Building a superpotential for a potential that changes its power, one function at a time

In the continuum in three dimensions, H = −∇² + V(r) (ħ = 1, mass ½), with V(r) = 0.5(1 + r²)^(3/2). Bound the lowest level E with ℓ = 0 and with ℓ = 1 by factorizing H. Errors are relative to the kinetic energy.

Bounds are rounded outwards (lower ones down, upper ones up). Errors come from the printed numbers, unless stated otherwise; those marked "under" are worst cases, rounded up.

For ℓ = 0 and any φ(r), let A = d/dr − 1/r + φ. On reduced radial functions H = A†A + L, where L = V + φ′ + 2φ/r − φ², so E ≥ inf L (Barta), as A†A ≥ 0. If the solution of Au = 0 has a finite norm and energy, it gives the upper bound ⟨L⟩. Maximizing inf L is a convex problem. Of 33 candidate terms, each step adds the one that does best and can be rounded and proved in interval arithmetic, with near ties going to the shorter formula. A few of the others, picked by rank, are compared with it, using unrounded and uncertified optima. The tables give each step's bounds, L at a few radii, and the time to round and prove the lower bound. Errors are measured from the middle of the node count's interval.

1. Alone, r leaves an error of 8.2%. Using r/√(25 + r²) instead would make it 1.4 times as large, and using r/(25 + r²) instead would make it 1.8 times as large. With φ = 1.1r, L = 3.3 − 1.21r² + 0.5(1 + r²)^(3/2) ≥ 3.46, tightest at r ≈ 1.3. Here u = r exp(−0.55r²).
2. Adding r e^(−0.25r²) removes 92% of the error. That gain would be 97% as large with r/√(4 + r²), under 1% with e^(−2r) and under 1% with a constant. With φ = 1.29r − 0.2604r e^(−0.25r²), L = 3.87 − 1.6641r² + 0.5(1 + r²)^(3/2) − 0.7812e^(−0.25r²) + 0.802032r²e^(−0.25r²) − 0.06780816r²e^(−0.5r²) ≥ 3.588, tightest at r ≈ 0 and 1.5. Here u = r exp(−0.645r² − 0.5208e^(−0.25r²)).
3. Adding r e^(−0.04r²) removes 89% of the error. That gain would be 99.7% as large with r/√(25 + r²), 23% with a constant and 13% with 1/r. With φ = 1.8r − 0.14r e^(−0.25r²) − 0.62544r e^(−0.04r²), L = 5.4 − 3.24r² + 0.5(1 + r²)^(3/2) − 1.87632e^(−0.04r²) + 2.3016192r²e^(−0.04r²) − 0.3911751936r²e^(−0.08r²) − 0.42e^(−0.25r²) + 0.574r²e^(−0.25r²) − 0.1751232r²e^(−0.29r²) − 0.0196r²e^(−0.5r²) ≥ 3.5984, tightest at r ≈ 0.84 and 1.8.
4. Adding r/(4 + r²) removes 97% of the error. That gain would be 98% as large with r/√(4 + r²). With φ = 1.9355r − 0.039r e^(−0.25r²) − 0.77342r e^(−0.04r²) − 0.35893r/(4 + r²), φ′ = 1.9355 + 0.0195(r² − 2)e^(−0.25r²) + 0.0309368(2r² − 25)e^(−0.04r²) + 0.35893(2 + r)(r − 2)/(4 + r²)² and L ≥ 3.599641, tightest at r ≈ 0.77 and 1.5.

A validated node count gives 3.59968174 < E < 3.59968175, with a kinetic energy near 1.71.
step | lower | error | upper | error | L(0.2) | L(0.6) | L(1) | L(1.5) | L(2) | time
1 | 3.46 | 8.2% | 3.6071 | 0.43% | 3.78 | 3.66 | 3.50 | 3.51 | 4.05 | 9 ms
2 | 3.588 | 0.68% | 3.59998 | 0.017% | 3.589 | 3.593 | 3.595 | 3.589 | 3.660 | 40 ms
3 | 3.5984 | 0.075% | 3.5996843 | 0.00015% | 3.6029 | 3.5993 | 3.5987 | 3.5995 | 3.6002 | 80 ms
4 | 3.599641 | 0.0024% | 3.599681742 | under 5×10⁻⁷% | 3.599962 | 3.599669 | 3.599665 | 3.599646 | 3.599784 | 0.1 s

Refitting without one term multiplies the final unrounded error by 380 (r), 41 (r e^(−0.25r²)), 130 (r e^(−0.04r²)) and 31 (r/(4 + r²)). At step 4 the dual optimum (uncertified), the lowest-energy distribution that these terms can't rule out, puts probabilities 0.623, 0.371 and 0.006 at r ≈ 0.755, 1.57 and 2.78. Its ⟨r⟩ ≈ 1.07 and ⟨V⟩ ≈ 1.89 compare with the true 1.06 and 1.89.

For ℓ = 1, L = V + φ′ + 4φ/r − φ².

1. Alone, r leaves an error of 5.9%. Using r/√(25 + r²) instead would make it 1.5 times as large, and using r/(25 + r²) instead would make it 2.0 times as large. With φ = 1.15r, L = 5.75 − 1.3225r² + 0.5(1 + r²)^(3/2) ≥ 5.7, tightest at r ≈ 1.4. Here u = r² exp(−0.575r²).
2. Adding r/(25 + r²) removes 93% of the error. That gain would be 92% as large with r e^(−0.25r²). With φ = 2.21r − 28.02r/(25 + r²), L = 11.05 − 4.8841r² + 0.5(1 + r²)^(3/2) − 140.1/(25 + r²) + 123.8484r²/(25 + r²) − 729.0804r²/(25 + r²)² ≥ 5.864, tightest at r ≈ 1.4. Here u = r² (25 + r²)^(14.01) exp(−1.105r²).
3. Adding r/(4 + r²) removes 98% of the error. That gain would be 98% as large with r/√(4 + r²). With φ = 2.115r − 24.114r/(25 + r²) − 0.29904r/(4 + r²), L = 10.575 − 4.473225r² + 0.5(1 + r²)^(3/2) − 1.4952/(4 + r²) + 1.2649392r²/(4 + r²) − 120.57/(25 + r²) + 102.00222r²/(25 + r²) + 0.5086550784r²/(4 + r²)² − 14.42210112r²/((25 + r²)(4 + r²)) − 533.256996r²/(25 + r²)² ≥ 5.87634, tightest at r ≈ 1.1 and 2.0.

A validated node count gives 5.87662723 < E < 5.87662724, with a kinetic energy near 3.01.
step | lower | error | upper | error | L(0.4) | L(0.92) | L(1.4) | L(1.8) | L(3) | time
1 | 5.7 | 5.9% | 5.892 | 0.51% | 6.16 | 5.89 | 5.70 | 5.83 | 9.66 | 8 ms
2 | 5.864 | 0.42% | 5.876641 | 0.00046% | 5.928 | 5.882 | 5.865 | 5.877 | 5.891 | 40 ms
3 | 5.87634 | 0.0095% | 5.87662757 | 0.000011% | 5.87760 | 5.87640 | 5.87646 | 5.87641 | 5.9243 | 90 ms

At step 3 the dual optimum (uncertified), the lowest-energy distribution that these terms can't rule out, puts probabilities 0.6629 and 0.3371 at r ≈ 1.086 and 1.959. Its ⟨r⟩ ≈ 1.38 and ⟨V⟩ ≈ 2.86 compare with the true 1.38 and 2.87.

These factorizations alone put the excitation energy between 2.27665 and 2.27699.